Umbrella motion of dibromoborane

Let x measure the pyramidal distortion at B in dibromoborane (SMILES BrBBr), as mass-weighted distance from planarity along a relaxed path, in units of 0.81 √u Å. In cm⁻¹, on the whole line,

H = −25.7 d²/dx² + V, V = 5222x² − 1407x⁴ + 286x⁶.

V was fitted to MP2/def2-TZVPP energies for |x| ≤ 1.5 (rms error 6 cm⁻¹); the rounded numbers define H. Bound the lowest even and odd levels, E₀ and E₁, and their difference δ. All claims are about this model, not about experiment.

Bounds, including derived ones and any figure marked "at most", are rounded outwards (lower ones down, upper ones up). Widths, ratios and the percentage come from the printed numbers.

V has a single minimum, at x = 0, with harmonic quantum 732.7. A tangent to V as a function of x² is an oscillator that lies under it:

V ≈ −0.03 + 3491.55x² + (0.0056 + 286x²)(x² − 2.4598)².

Dropping the last term gives E₀ ≥ 299.5, from −0.03 + √(25.7·3491.55). That falls short of the best upper bound below by 17% of the zero-point energy, 361.2. The tangent at x² = 2.46 gives E₁ ≥ 897.9, from −0.73 + 3√(25.7·3491.83).

Bazley and Fox keep part of what was dropped: R² ≥ RPR for any projector P. For that take

V = −3519.182 + 4743.98x² + (366.2 + 286x²)(x² − 3.1)².

Its oscillator has states |n⟩ at −3519.182 + 349.171(2n + 1), and R = x² − 3.1 has ⟨n|R|n⟩ = 0.03680(2n + 1) − 3.1 and ⟨n + 2|R|n⟩ = 0.03680√((n + 1)(n + 2)). The rest of V is 366.2R² + 286(xR)². With P on the first N states of a given parity (in the last square, on x times those), only finitely many levels move. For N = 1, R|0⟩ = −3.063|0⟩ + 0.05205|2⟩ and xR|1⟩ = −0.5735|0⟩ − 0.7811|2⟩ + 0.03459|4⟩, so the even block is

[360.2, 69.7, −5.7; 69.7, −1597.8, −7.7; −5.7, −7.7, −376.3],

with lowest eigenvalue at least −1601; the first unmoved even level is 1020. The smaller of the two bounds E₀, and is still below the tangent bound. Upper ends in the table are Ritz values in the same N + 2 states.

N | E₀ | E₁ | δ | width/final δ | time
1 | [−1601, 362] | [−921, 1074] | [−1283, 2675] | 5.6 | 8 ms
2 | [−82, 362] | [586, 1074] | [224, 1156] | 1.3 | 8 ms
3 | [361.1686, 361.1697] | [1073.0803, 1073.0850] | [711.9106, 711.9164] | 8.1×10⁻⁶ | 7 ms
4 | [361.1696570, 361.1696660] | [1073.084871, 1073.084918] | [711.91520, 711.91527] | 9.8×10⁻⁸ | 9 ms
5 | [361.16966577, 361.16966596] | [1073.0849161, 1073.0849175] | [711.91525, 711.91526] | 1.4×10⁻⁸ | 9 ms

The two brackets separate at N = 2. At N = 2 the lower bound on E₀ is off by at most 450 and the upper one by at most 0.84. The last row also gives E₂ in [1764.1885, 1764.1887] and E₃ in [2434.6857, 2434.6860]. So the fundamental of dibromoborane is 0.9716 times the harmonic one, and the next spacing, in [691.10358, 691.10379], is provably smaller than δ.

With the same V and other masses, and R chosen afresh for each:

change | kinetic coefficient | N | E₀ | δ | lower end/711.91525
D for H throughout | 18.9 | 5 | [310.352, 310.353] | [613.03, 613.04] | 0.861
T for H throughout | 16.3 | 5 | [288.467, 288.468] | [570.32, 570.33] | 0.801

Gaps and ratios use the printed bounds unless stated. Intermediate decimals and uncertified values are each rounded from full precision. The final bounds are the row N = 5, and the worked block is the row N = 1.